Bounds from concavity in the t–J model on a chain with four-rings, hexagons and six sites per cell at n = 5/6

Spin-½ electrons move on an infinite one-dimensional lattice with sites A, B, C, D, E and F in each cell, and the operators c are projected so that no site is doubly occupied. Each cell's bonds, with the far end's cell offset in brackets, are of four types:
  α: A–D, B–F, C–F, A–E(1)
  β: A–F
  γ: B–D, C–E(1)
  δ: C–E, D–B(1)
Each site has three bonds.

  H = Σ_bonds [−t T_ij + J(S_i·S_j − (1/4) n_i n_j)],

with T_ij = Σ_σ (c†_iσ c_jσ + h.c.), n_i = n_i↑ + n_i↓ and S_i the spin at i. Here t = 1 and J = 0.4. There are n = 5/6 electrons per site, or 5 per cell, and e is the ground-state energy per site. What do energy bounds at other values of J prove about w = ⟨∂H/∂J⟩ per site, in any ground state at J = 0.4?

Bounds on e and w are rounded outwards (lower ones down, upper ones up), and a tiny safety margin can shift even round values. Gaps come from the printed numbers.

Here w = (2/3)⟨S_i·S_j on α bonds⟩ − (1/6)⟨n_i n_j on α bonds⟩ + (1/6)⟨S_i·S_j on β bonds⟩ − (1/24)⟨n_i n_j on β bonds⟩ + (1/3)⟨S_i·S_j on γ bonds⟩ − (1/12)⟨n_i n_j on γ bonds⟩ + (1/3)⟨S_i·S_j on δ bonds⟩ − (1/12)⟨n_i n_j on δ bonds⟩, averaged over equivalent terms. The ground state at J = 0.4 is a trial state at any other J, so e(J) ≤ e(0.4) + (J − 0.4)w. A lower bound at a larger J therefore limits w from below, and one at a smaller J from above.

Lower bounds come from Anderson's argument. In a symmetry-averaged state equivalent terms have equal means, so one cell of H − μ Σ n_i has the same mean as any cluster operator h with the same total coefficient for each type of term. That mean is at least the lowest level of h over all particle numbers. The equivalent sites are A ~ F and B ~ C ~ D ~ E. The coefficients are optimized on the sites A0 B0 D0 F0 B1, and then on D0 A1 B1 C1 D1 E1 F1 B2 C2 E2, there with T_ij and S_i·S_j allowed on further pairs, in 3 s a point. Sites are named by position, so B1 is site B of cell 1. Upper bounds are from matrix-product states of bond dimension up to 56. The gap between the two is given relative to the energy that the upper bound gains over uncorrelated sites, filled at random.

At J = 0.4, with sites numbered from 1 as listed, the coefficients on five sites, at μ = 1.73, round to
  h = −1.66 T_13 − 2.34 T_24 − T_14 − 2 T_23 − 2 T_35 + 1.21 S_1·S_3 + 0.39 S_2·S_4 + 0.4 S_1·S_4 + 0.8 S_2·S_3 + 0.8 S_3·S_5 − 0.33 n_1 n_3 − 0.07 n_2 n_4 − 0.1 n_1 n_4 − 0.2 n_2 n_3 − 0.2 n_3 n_5 − 1.25 n_1 − 2.21 n_4 − 2.68 n_2 − 2.92 n_3 − 1.32 n_5.
With 0, 1, 2, … electrons the lowest levels are about 0.00, −6.36, −10.75, −12.40, −12.839, −12.834. The proved minimum gives e ≥ [−12.8390 + 1.73 × 5]/6 ≥ −0.699. A separate certificate, not shown, has less rounded coefficients, and its own minimum over all particle numbers gives −0.698.

At J = 0.8, the coefficients on five sites, at μ = 0.83, round to
  h = −1.87 T_13 − 2.13 T_24 − T_14 − 2 T_23 − 2 T_35 + 2.52 S_1·S_3 + 0.68 S_2·S_4 + 0.8 S_1·S_4 + 1.6 S_2·S_3 + 1.6 S_3·S_5 − 0.31 n_1 n_3 − 0.49 n_2 n_4 − 0.2 n_1 n_4 − 0.4 n_2 n_3 − 0.4 n_3 n_5 − 0.81 n_1 − 0.85 n_4 − 1.34 n_2 − 1.04 n_3 − 0.94 n_5.
The levels are about 0.00, −4.97, −8.54, −9.82, −9.890, −9.885. The proved minimum gives e ≥ [−9.8903 + 0.83 × 5]/6 ≥ −0.957.

The table's other lower bounds, including all those on 10 sites, come from separate certificates that are not shown. Unless stated otherwise, what follows uses the better lower bound in each row.
J | lower bound, 5 sites | lower bound, 10 sites | upper bound | uncorrelated sites | gap
0 | −0.501 | −0.453 | – | – | –
0.1 | −0.538 | −0.488 | – | – | –
0.2 | −0.585 | −0.538 | −0.506 | −0.052 | 7.0%
0.3 | −0.638 | −0.594 | – | – | –
0.4 | −0.698 | −0.652 | −0.613 | −0.104 | 7.7%
0.6 | −0.826 | −0.773 | – | – | –
0.8 | −0.957 | −0.897 | −0.855 | −0.208 | 6.5%
1.2 | −1.239 | −1.155 | – | – | –
1.6 | −1.530 | −1.424 | – | – | –

The chords from J = 0.4 are:
  to 0: w ≤ (−0.613 + 0.453)/0.4 ≤ −0.400
  to 0.1: w ≤ (−0.613 + 0.488)/0.3 ≤ −0.416
  to 0.2: w ≤ (−0.613 + 0.538)/0.2 ≤ −0.375
  to 0.3: w ≤ (−0.613 + 0.594)/0.1 ≤ −0.190
  to 0.6: w ≥ (−0.773 + 0.613)/0.2 ≥ −0.800
  to 0.8: w ≥ (−0.897 + 0.613)/0.4 ≥ −0.710
  to 1.2: w ≥ (−1.155 + 0.613)/0.8 ≥ −0.678
  to 1.6: w ≥ (−1.424 + 0.613)/1.2 ≥ −0.676
So −0.676 ≤ w ≤ −0.416, from J = 1.6 and 0.1. The trial state has −0.575 (uncertified). With five sites the range is −0.765 to −0.280. The short chord to 0.6 is not the best, and over so small a step the gap 0.039 amounts to 0.20 in w.

At J = 0.2 the best chords go to 1.2 and 0: w ≥ (−1.155 + 0.506) ≥ −0.649 and w ≤ (−0.506 + 0.453)/0.2 ≤ −0.265, against −0.538 in the trial state.
At J = 0.8 the best chords go to 1.6 and 0.2: w ≥ (−1.424 + 0.855)/0.8 ≥ −0.712 and w ≤ (−0.855 + 0.538)/0.6 ≤ −0.528, against −0.620 in the trial state.
These two ranges overlap, so they do not prove that w changes at all. Concavity also fills in the table: e(0.5) is at least the average of −0.652 and −0.773, so at least −0.713, and at most −0.613 + 0.1 × (−0.416) ≤ −0.654.